Stark shift of 4-methyloxetan-2-one at 1 kV/cm

Treat 4-methyloxetan-2-one (SMILES CC1CC(=O)O1) as a rigid rotor with principal axes a, b and c, ignoring nuclear spin. Its calculated dipole (B3LYP/def2-SVPD) is 4.01 D along the a axis, 2.25 D along the b axis and 0.56 D along the c axis. With no angular momentum about the field, a state is a function of the field's direction n = (x, y, z) in the frame (a, b, c). In GHz, with its rounded rotational constants, a coupling of 0.5034 per D·kV/cm and L = −i n×∇ on the unit sphere,

H = 9.37 L_x² + 2.68 L_y² + 2.36 L_z² − 2.02x − 1.13y − 0.28z.

Bound its lowest eigenvalue E, and how well 1 kV/cm orients the dipole. All claims are about this model, not about experiment.

Bounds, including derived ones and any figure marked "at least", are rounded outwards (lower ones down, upper ones up), and the field term's minimum is rounded down. Gaps and percentages come from the printed bounds.

The field term alone gives E ≥ −2.33146. To use the kinetic energy, take Barta's bound E ≥ min Hψ/ψ with ψ = exp(k·n). The linear part of this local energy is (5.04k_x − 2.02)x + (11.73k_y − 1.13)y + (12.05k_z − 0.28)z, and the rest is −9.37(n×k)_x² − 2.68(n×k)_y² − 2.36(n×k)_z². Cancelling the linear part, with k ≈ (0.401, 0.0963, 0.0232), proves E ≥ −0.521. The better choice k = (0.35, 0.09, 0.022) has

Hψ/ψ ≈ −0.256x − 0.0743y − 0.0149z − 0.0204x² + 0.1487xy + 0.0413xz − 0.2936y² + 0.0371yz − 0.4042z².

Add 0.409(x² + y² + z² − 1), which is zero, and complete the squares:

0.3886(x + 0.1913y + 0.05311z − 0.3294)² + 0.1011(y + 0.1444z − 0.1252)² + 0.001598(z + 0.7357)² − 0.4536.

Done in exact fractions, this gives E ≥ −0.454.

From above, k = (0.383, 0.094, 0.023) has |⟨n⟩| = coth 2|k| − 1/(2|k|) = 0.2530116, with |k| = 0.3950367, and energy (0.2530116/0.3950367)(2.52·0.383² + 5.865·0.094² + 6.025·0.023² − 2.02·0.383 − 1.13·0.094 − 0.28·0.023). Hence E ≤ −0.29567.

For a convergent ladder, keep the spherical harmonics up to J, and within the rest replace the field term by its minimum, about −2.33146. That lowers H and leaves only shell J + 1 coupled; higher shells lie above 2.36(J + 2)(J + 3) − 2.33146. At J = 0 the coupled levels solve E = −2.02²/[3(2.709 − E)] − 1.13²/[3(9.399 − E)] − 0.28²/[3(9.719 − E)], and the bound is the least of all these.

J | lower | Ritz (upper) | gap/|E| | time
0 | −0.48 | 0 | 162% | 10 ms
1 | −0.2973 | −0.2925 | 1.6% | 9 ms
2 | −0.296591 | −0.296580 | 0.0037% | 7 ms
3 | −0.29659011 | −0.29659009 | 6.7×10⁻⁶% | 9 ms

So the exponentials miss E by 53% from below and 0.31% from above, and the ladder passes them at J = 1 and J = 2. Second-order perturbation theory, −(2.02²/5.04 + 1.13²/11.73 + 0.28²/12.05)/3 = −0.3083, is too low by at least 0.011. Harmonic libration about the field, with quanta 3.329 and 4.497, gives half their sum less 2.33146, or 1.5815, too high by at least 1.8. Taken alone, the dipole along a gives [−0.26011, −0.26010], the dipole along b gives [−0.036211, −0.036210] and the dipole along c gives [−0.0021685, −0.0021684]; their sum is too low by at least 0.0018.

E is concave in the field, and its slope against the relative field is −√(2.02² + 1.13² + 0.28²)⟨cos⟩, for the angle between dipole and field. At 0.99 and 1.01 kV/cm it is at least −0.290899 and −0.302332, against at most −0.29659 midway. So (−0.290899 + 0.29659)/0.01 ≤ √(2.02² + 1.13² + 0.28²)⟨cos⟩ ≤ (−0.29659 + 0.302332)/0.01, and for 4-methyloxetan-2-one ⟨cos⟩ lies in [0.2440, 0.2463]. The last Ritz state has ⟨n⟩ = (0.247, 0.061, 0.015), uncertified, for a dipole along (0.866, 0.485, 0.12). The next eigenvalue of this H, 5.04 above E without a field, lies in [5.172668, 5.172669] by the last row's matrices, which is 5.46925 to 5.46926 above it.

Gaps and ratios use the printed bounds unless stated. Intermediate decimals and uncertified values are each rounded from full precision, but the libration estimate uses the printed ones. The comparisons with E use the table's best bounds, which are tighter than the worked exponentials'.